Ising model on the Shastry–Sutherland lattice, with J₁, J₂, J₃, Y and h

The infinite Shastry–Sutherland lattice has sites (1,−2), (−2,−1), (2,1), (−1,2), repeated with periods (6,0) and (0,6), with metric R² = x² + y². Each site has a spin σ = ±1, and H = Σ J σᵢσⱼ + Σ Y σᵢσⱼσₖσₗ − Σ h σᵢ, counting each pair once, with couplings labelled by symmetry class. Y acts on every image of the square (1,−2), (−2,−1), (2,1), (−1,2) (1/2 per site).

class | R² | example | pairs per site
1 | 8 | (4,−1) to (2,1) | 1/2
2 | 10 | (2,1) to (−1,2) | 2
3 | 20 | (−2,−1) to (2,1) | 1

Bound the ground-state energy per site, E₀, for (J₁, J₂, J₃, Y, h) = (−4, 3, 2, 1, 15), (3, 3, 2, −1, 9), (−8, 4, 5, −3, 13), (20, 8, 1, 2, 1) and (4, 1, −2, −1, 1).

With spatial averages M = ⟨σ⟩, C = ⟨σᵢσⱼ⟩ and U = ⟨σᵢσⱼσₖσₗ⟩, the energy per site is E = (1/2)J₁C₁ + 2J₂C₂ + J₃C₃ + (1/2)YU − hM. An inequality that holds in every state of a small cluster can be averaged over all the cluster's symmetry images. That makes it a linear constraint on these moments in any configuration, periodic or not. Below, a, b, c, … are the values on a cluster's sites, in order, and brackets give the classes of their pairs. Each step adds a constraint that the last optimum violates, and minimizes E again. The steps were picked from a wider search, with the final certificate known.

For (−4, 3, 2, 1, 15), E = −15M − 2C₁ + 6C₂ + 2C₃ + (1/2)U. Term by term, E ≥ −51/2 at the moments (M, C₁, C₂, C₃, U) = (1, 1, −1, −1, −1).
On the pair a (2,1), b (−1,2) [in class 2], L₁ = ⟨(1−a)(1−b)⟩ = 1 − 2M + C₂ ≥ 0. It was −2 at the last optimum; now linear programming gives E ≥ −27/2 at (1, 1, 1, −1, −1).
On (−2,−1), (2,1) [in class 3], L₂ = ⟨(1−a)(1−b)⟩ = 1 − 2M + C₃ ≥ 0. It was −2; now E ≥ −21/2 at (0, 1, −1, −1, −1).
On the right triangle a (1,−2), b (2,1), c (−1,2) [ab, bc in class 2; ac in 3], ⟨(a+b+c)²⟩ = 3 + 4C₂ + 2C₃ ≥ 1, as the sum is odd, so L₃ = 1 + 2C₂ + C₃ ≥ 0. It was −2; now E ≥ −61/6 at (1/3, 1, −1/3, −1/3, −1).
On the square a (1,−2), b (−2,−1), c (2,1), d (−1,2) [ab, ac, bd, cd in 2; ad, bc in 3], ⟨(a+b+c+d−1)²⟩ = 5 − 8M + 8C₂ + 4C₃ ≥ 1, so L₄ = 1 − 2M + 2C₂ + C₃ ≥ 0. It was −2/3; now E ≥ −10 at (1/2, 1, 0, 0, −1).
The certificate is E + 10 = (11/2)L₁ + (7/4)L₂ + (1/4)L₄ + 2(1 − C₁) + (1/2)(1 + U), in which no term is negative. From above, a search of periodic cells suggests σ = −1 only where x + y ≡ 3 mod 12 (8-site cell). Per cell 0 of 4, 8 of 16 and 4 of 8 pairs are antiparallel, which matches the optimum, so E₀ = −10.
Relative to the ordering energy (a uniformly random configuration’s energy minus this one’s), 10, the gap went 155%, 35%, 5.0%, 1.7%, 0, and dropping one constraint reopens it to 55% (L₁), 35% (L₂) or 1.7% (L₄). For general couplings the multipliers are (h − 2J₃)/2 on L₁, (2J₃ + h − 4J₂)/4 on L₂, (4J₂ + 2J₃ − h)/4 on L₄, −J₁/2 on (1 − C₁) and Y/2 on (1 + U). Varying Y alone, the proof holds for Y ≥ 0.

For (3, 3, 2, −1, 9), E = −9M + (3/2)C₁ + 6C₂ + 2C₃ − (1/2)U. With L₁ to L₄, E ≥ −13/2 at (1/2, −1, 0, 0, 1).
On (4,−1), (2,1) [in class 1], L₅ = ⟨(1−a)(1−b)⟩ = 1 − 2M + C₁ ≥ 0. It was −1; now E ≥ −6 at (0, −1, −1, 1, 1).
On (2,1), (−1,2), (1,4) [bc in 1; ab, ac in 2], (a+b+c)² ≥ 1 gives L₆ = 1 + C₁ + 2C₂ ≥ 0. It was −2; now E ≥ −16/3 at (1/3, −1/3, −1/3, 1/3, 1).
On the square a (1,−2), b (−2,−1), c (2,1), d (−1,2), add these lines, whose means follow the arrows:
  −2(a + b + c + d) → −8M
  ab + ac + bd + cd → 4C₂
  ad + bc → 2C₃
  −abcd → −U
Over 2⁴ states the least sum is −3, so L₇ = 3 − 8M + 4C₂ + 2C₃ − U ≥ 0. It was −4/3; now E ≥ −14/3 at (1/3, −1/3, −1/3, 1/3, −1/3).
The certificate is E + 14/3 = (2/3)L₁ + L₄ + (5/6)L₅ + (2/3)L₆ + (1/2)L₇. Take σ = −1 only where y ≡ 1, 5 mod 9 (12-site cell). Per cell 4 of 6, 16 of 24 and 4 of 12 pairs are antiparallel, which matches the optimum, so E₀ = −14/3.
Relative to the ordering energy, 14/3, the gap went 39%, 29%, 14%, 0, and dropping one constraint reopens it to 7.1% (L₁), 7.1% (L₄), 18% (L₅), 29% (L₆) or 14% (L₇). As C₂ = −1/3 + (1/3)L₁ − (1/3)L₅ + (1/3)L₆, any configuration within ε of E₀ has −1/3 − (2/5)ε ≤ C₂ ≤ −1/3 + (1/2)ε.

For (−8, 4, 5, −3, 13), E = −13M − 4C₁ + 8C₂ + 5C₃ − (3/2)U. With L₁ to L₇, E ≥ −21/2 at (0, 1, 0, −1, 1).
The certificate is E + 21/2 = L₂ + (5/2)L₄ + (3/4)L₇ + 4(1 − C₁) + (3/4)(1 − U). Take σ = −1 only where x + y ≡ 1 mod 4 (8-site cell). Per cell 0 of 4, 8 of 16 and 8 of 8 pairs are antiparallel, which matches the optimum, so E₀ = −21/2.
Relative to the ordering energy, 21/2, dropping one constraint reopens the gap to 14% (L₇). Dropping just L₂ or L₄ costs nothing. The simpler choice of σ = −1 only where x ≡ 0 mod 2 (4-site cell) has moments (0, 1, −1, 1, 1), so the certificate's nonzero term is L₂ = 2, and it lies 2 above the lower bound.

For (20, 8, 1, 2, 1), E = −M + 10C₁ + 16C₂ + C₃ + U. With L₁ to L₇, E ≥ −12 at (0, −1, 0, −1, −1).
On the square a (1,−2), b (−2,−1), c (2,1), d (−1,2) [ab, ac, bd, cd in 2; ad, bc in 3; abcd in U], ⟨(1−a)(1+b)(1+c)(1−d) + (1+a)(1−b)(1−c)(1+d)⟩ = 2 − 8C₂ + 4C₃ + 2U, so L₈ = 1 − 4C₂ + 2C₃ + U ≥ 0. It was −2; now E ≥ −11 at (0, −1, 0, 0, −1).
The certificate is E + 11 = (1/2)L₅ + 9L₆ + (1/2)L₈ + (1/2)(1 + C₁) + (1/2)(1 + U). Take σ = −1 only at (1,−2), (−2,−1), (4,−1), (−1,2), with periods (6,6), (6,−6) (8-site cell). Per cell 4 of 4, 8 of 16 and 4 of 8 pairs are antiparallel, which matches the optimum, so E₀ = −11.
Relative to the ordering energy, 11, the gap went 9.1%, 0, and dropping one constraint reopens it to 4.5% (L₅), 136% (L₆) or 9.1% (L₈). For general couplings the multipliers are h/2 on L₅, J₂ + J₃ on L₆, J₃/2 on L₈, (J₁ − 2J₂ − 2J₃ − h)/2 on (1 + C₁) and (Y − J₃)/2 on (1 + U). Varying h alone, the proof holds for 0 ≤ h ≤ 2.

For (4, 1, −2, −1, 1), E = −M + 2C₁ + 2C₂ − 2C₃ − (1/2)U. With L₁ to L₈, E ≥ −9/2 at (0, −1, 0, 1, 1).
The certificate is E + 9/2 = (1/2)L₅ + L₆ + (1/2)(1 + C₁) + 2(1 − C₃) + (1/2)(1 − U). Take σ = −1 only where 3x − y ≡ 1, 11 mod 12 (8-site cell). Per cell 4 of 4, 8 of 16 and 0 of 8 pairs are antiparallel, which matches the optimum, so E₀ = −9/2.
Relative to the ordering energy, 9/2, dropping one constraint reopens the gap to 11% (L₅) or 44% (L₆). The simpler choice of σ = −1 only where x ≡ 0 mod 2 (4-site cell) has moments (0, 1, −1, 1, 1), so the certificate's nonzero terms are L₅ = 2 and 1 + C₁ = 2, and it lies (1/2)·2 + (1/2)·2 = 2 above the lower bound.

The searches whose results were kept took 0.5 s.